A particle in a polyiamond of 30 triangles

·· ▼A ▲B ▼C ▲D ·· ·· ·· ·· ··
·· ▲E ▼F ▲G ▼H ▲I ▼J ·· ·· ··
▲K ·· ▲L ▼M ▲N ▼O ▲P ▼Q ▲R ··
▼S ▲T ▼U ·· ▼V ▲W ▼X ▲Y ▼Z ··
·· ·· ·· ·· ·· ▼a ·· ▼b ▲c ▼d

These equilateral triangles of side 1 are joined along their common edges. Bound the lowest eigenvalue λ₁ of the continuum −∇² with hard walls. Which corners limit the accuracy?

Bounds are rounded outwards (lower ones down, upper ones up), and the tabulated levels μ are rounded down. Gaps come from the printed bounds.

The area is 15√3/2, so Faber–Krahn gives λ₁ ≥ 1.398. Along the three lattice directions, chord lengths ℓ are at most (5, 4, 4) in M; (5, 4, 3) in G, H, N, O and P; (5, 3, 3) in I, V, W and X. Each chord costs at least π²/ℓ², |∇ψ|² is 2/3 of the three squared derivatives' sum, and no triangle, listed or not, has a smaller Σ1/ℓ² than the first, so λ₁ ≥ (2π²/3)(1/25 + 1/16 + 1/16) ≥ 1.085.

Crouzeix–Raviart functions are linear on each triangle and match only at edge midpoints. Their lowest level μ obeys μu = 16u − 4s, where s sums u over the other edges of an edge's two triangles. By Collatz–Wielandt, the largest s/u for any positive u on the 33 inner edges bounds μ from below:

edge | u | s | s/u ≤
AB | 17 | 22 + 37 = 59 | 3.471
BC | 22 | 17 + 37 + 20 = 74 | 3.364
BF | 37 | 17 + 22 + 28 + 60 = 127 | 3.433
CD | 20 | 22 + 46 = 68 | 3.400
DH | 46 | 20 + 71 + 68 = 159 | 3.457
EF | 28 | 37 + 60 = 97 | 3.465
FG | 60 | 37 + 28 + 71 + 72 = 208 | 3.467
GH | 71 | 46 + 60 + 72 + 68 = 246 | 3.465
GM | 72 | 60 + 71 + 46 + 73 = 250 | 3.473
HI | 68 | 46 + 71 + 42 + 77 = 236 | 3.471
IJ | 42 | 68 + 77 = 145 | 3.453
IO | 77 | 68 + 42 + 81 + 76 = 267 | 3.468
KS | 1 | 2 | 2.000
LM | 46 | 72 + 15 + 73 = 160 | 3.479
LU | 15 | 46 + 5 = 51 | 3.400
MN | 73 | 72 + 46 + 81 + 55 = 254 | 3.480
NO | 81 | 77 + 73 + 55 + 76 = 281 | 3.470
NV | 55 | 73 + 81 + 37 = 191 | 3.473
OP | 76 | 77 + 81 + 44 + 61 = 263 | 3.461
PQ | 44 | 76 + 61 + 16 = 153 | 3.478
PX | 61 | 76 + 44 + 48 + 44 = 212 | 3.476
QR | 16 | 44 + 11 = 55 | 3.438
RZ | 11 | 16 + 22 = 38 | 3.455
ST | 2 | 1 + 5 = 6 | 3.000
TU | 5 | 15 + 2 = 17 | 3.400
VW | 37 | 55 + 48 + 25 = 128 | 3.460
WX | 48 | 61 + 37 + 25 + 44 = 167 | 3.480
Wa | 25 | 37 + 48 = 85 | 3.400
XY | 44 | 61 + 48 + 22 + 21 = 152 | 3.455
YZ | 22 | 11 + 44 + 21 = 76 | 3.455
Yb | 21 | 44 + 22 + 7 = 73 | 3.477
bc | 7 | 21 + 3 = 24 | 3.429
cd | 3 | 7 | 2.334

So μ ≥ 16 − 4×254/73 = 152/73, from MN. Liu's bound 1/λ₁ ≤ 1/μ + (0.1893h)² allows for what such functions miss on triangles of side h. With h = 1 it gives λ₁ ≥ 1.937. From above, take a continuous piecewise linear ψ with these values on the lattice with h = 1/2, where dots lie on the wall:

     ·   ·   ·   ·   ·
       ·   2   5   5   ·
         ·   6  10   8   ·   ·   ·
       ·   3   9  14  12   5   ·
     ·   ·   ·  12  17  13   ·   ·   ·
   ·   ·   ·   5  13  17  14   8   4   ·
 ·   0   ·   1   ·  11  15  13   9   4   ·
   ·   0   0   ·   ·   8  10   8   5   ·
     ·   ·   ·       ·   4   ·   3   ·   ·   ·
                       ·   ·   ·   1   0   ·
                         ·       ·   ·   ·

With Σψ² = 2962 and Σψψ′ = 7175 over neighbouring pairs, λ₁ ≤ 32(8886 − 7175)/(8886 + 7175) ≤ 3.410. On finer meshes, the same two methods give:

h | edges | μ | lower | upper | gap/upper | time
1/2 | 156 | 2.5796 | 2.521 | 3.399 | 26% | 20 ms
1/4 | 672 | 2.7728 | 2.755 | 3.084 | 11% | 30 ms
1/8 | 2784 | 2.8539 | 2.849 | 2.979 | 4.4% | 90 ms
1/16 | 11328 | 2.8877 | 2.886 | 2.940 | 1.8% | 0.9 s (also bounding λ₂ to λ₅)

The finest mesh also proves λ₂ ≥ ρ = 4.37. For a normalized trial state u of energy Λ < ρ and a field σ with div σ = −Λu, let η² = ∫|σ − ∇u|². Lehmann–Goerisch gives 1/λ₁ ≤ 1/Λ + ρη²/(Λ²(ρ − Λ)).

degree | triangles | η² | lower | upper Λ | gap/upper | time
2 | 120 | 0.10 | 2.69 | 2.982 | 9.8% | 20 ms
4 | 120 | 0.026 | 2.852 | 2.929 | 2.6% | 30 ms
2 | 304, graded | 0.014 | 2.883 | 2.925 | 1.4% | 30 ms
4 | 488, graded | 0.000121 | 2.91242 | 2.91279 | 0.013% | 0.1 s

At a corner of angle θ, ψ grows as r to the power 180°/θ. With degree 4 and no grading, the small triangles that touch singular corners hold these shares of η²:

corner shared by | angle | exponent | share
IJOPQ | 300° | 3/5 | 37.0%
EFGLM | 300° | 3/5 | 22.0%
LMNUV | 300° | 3/5 | 20.6%
WXYab | 300° | 3/5 | 14.2%
DHIJ | 240° | 3/4 | 3.6%
YZbcd | 300° | 3/5 | 1.4%
ABEF | 240° | 3/4 | 0.8%
the other nine together | – | – | 0.1%

The rest of the mesh holds 0.3%.